Exactly solvable pieces for the SU(3) Heisenberg model on the pendant-spin martini lattice, J = (1, 1/3, 1, 1/2)

SU(3) spins, each with three colours, sit on the infinite martini lattice with one extra site hanging from every site. Its 2D cell has eight sites (A1 to A3, B, C1 to C3, D), and B(0,−1) is B shifted by (0,−1) cells. Each cell's ten bonds form four symmetry classes:
class 1, J₁ = 1: A1–A2, A1–A3, A2–A3 (making triangles)
class 2, J₂ = 1/3: A1–B(0,−1), A2–B(−1,0), A3–B (making three-arm stars)
class 3, J₃ = 1: A1–C1, A2–C2, A3–C3 (to the pendant sites, making dimers)
class 4, J₄ = 1/2: B–D (to the pendant sites, making dimers)
H = Σ J Pᵢⱼ counts each bond once, and Pᵢⱼ swaps two sites' colours. Bound the ground-state energy per site, e.

Decimal bounds are rounded outwards (lower ones down, upper ones up). Gaps and percentages come from the printed numbers.

Let pₖ be the mean of ⟨P⟩ over class k. The classes have 3/8, 3/8, 3/8 and 1/8 bonds per site, so e = (3/8)p₁ + (1/8)p₂ + (3/8)p₃ + (1/16)p₄. An operator inequality on a small piece, averaged over its symmetry copies, constrains p₁, p₂, p₃ and p₄ in any state. Minimizing e under such constraints gives a lower bound. A piece's sites are numbered as listed. The sum C of all swaps within a set equals Σ (column − row) over the boxes of its Young diagram, which has at most three rows, and subsets' diagrams combine by the Littlewood–Richardson rule. Diagrams are given by row lengths, in the order of the C terms.

Single bonds allow −1 ≤ p₁, p₂, p₃, p₄ ≤ 1, so e ≥ −15/16, with the optimum p = (−1, −1, −1, −1).

Stars.
(a) On the three-arm star {A1, A2, A3, C1}, P₁₂+P₁₃+P₁₄ = C(1…4) − C(2…4) has minimum −2, at [2,1,1] [2,1] (C = −2, 0), and next −1, at [3,1] [3] (C = 2, 3). Its bonds 1–2, 1–3 (class 1) and 1–4 (class 3) give 2p₁ + p₃ ≥ −2, which the last optimum's −3 violates.
(b) On the four-arm star {A1, A2, A3, C1, B(0,−1)}, P₁₂+P₁₃+P₁₄+P₁₅ = C(1…5) − C(2…5) has minimum −2, at [2,2,1] [2,2] (C = −2, 0) and [3,1,1] [3,1] (C = 0, 2), and next −1, at [4,1] [4] (C = 5, 6). Its bonds 1–2, 1–3 (class 1), 1–5 (class 2) and 1–4 (class 3) give 2p₁ + p₂ + p₃ ≥ −2, which the last optimum's −4 violates.
By p₃ ≥ −1, p₄ ≥ −1, (a) and (b), e = (3/16)p₃ + (1/16)p₄ + (1/16)(2p₁ + p₃) + (1/8)(2p₁ + p₂ + p₃) ≥ −3/16 − 1/16 − 1/8 − 1/4 = −5/8, now at p = (−1/2, 0, −1, −1).

Simplices gain nothing, as p = (−1/2, 0, −1, −1) still satisfies the one inequality kept for these pieces: 3p₁ ≥ −3, from equal weights on the triangle {A1, A2, A3}.

Pieces with weighted inner bonds gain nothing, as p = (−1/2, 0, −1, −1) still satisfies all 5 inequalities kept for these pieces, which aren't listed here.

Trial states give upper bounds.
A group of n sites, antisymmetrized in n colours, has P = −1 inside. Between groups of n and m sites with s colours in common, ⟨P⟩ = s/(nm).
Colour {A1, C1} with 1,2, {A2, C2} with 1,3, {A3, C3} with 2,3 and {B, D} with 1,3, and repeat in every cell. Then p₁ = 1/4, p₂ = (2 × 1/4 + 1/2)/3 = 1/3, p₃ = −1 and p₄ = −1, so e ≤ −29/96 < −0.3020.
Random colours have e = 5/16, and the trial state gains 59/96 on that.

Each row keeps the pieces above it, except in the last column. Gaps run from the exact fractions above to the −29/96 of the trial state, relative to that gain.
pieces added | inequalities kept for these pieces (the strongest for each left side) | e ≥ | gap | e ≥ from these and single bonds
single bonds | 8 | −0.9375 | 103% | −0.9375
stars | 12 | −0.6250 | 53% | −0.6250
simplices | 1 | −0.6250 | 53% | −0.9375
pieces with weighted inner bonds | 5 | −0.6250 | 53% | −0.9375
Of the inequalities kept in all rows together, 15 aren't printed above, as no bound in the table needs them.

So −0.6250 ≤ e ≤ −0.3020. The trial state leaves slack 0 in p₃ ≥ −1, 0 in p₄ ≥ −1, 3/2 in (a) and 11/6 in (b). Multiplied by 3/16, 1/16, 1/16 and 1/8, that is 0%, 0%, 29% and 71% of the gap of 31/96. With e ≤ −29/96, single bonds and the lettered inequalities force p₁ ≤ 0.695; p₃ ≤ 0.542.

With unweighted pieces alone, the bound depends on the number of colours as follows:
colours | inequalities that decide | e ≥
2 | p₂ + p₃ ≥ −1 (two-arm star); p₁ + p₃ ≥ −1 (two-arm star); p₂ + p₄ ≥ −1 (two-arm star); 2p₁ + p₃ ≥ −1 (three-arm star) | −7/16
3 | p₃ ≥ −1 (bond); p₄ ≥ −1 (bond); 2p₁ + p₃ ≥ −2 (three-arm star); 2p₁ + p₂ + p₃ ≥ −2 (four-arm star) | −5/8
4 | p₁ ≥ −1 (bond); p₃ ≥ −1 (bond); p₄ ≥ −1 (bond); 2p₁ + p₂ + p₃ ≥ −3 (four-arm star) | −13/16
5, 6 or 8 | p₁ ≥ −1 (bond); p₂ ≥ −1 (bond); p₃ ≥ −1 (bond); p₄ ≥ −1 (bond) | −15/16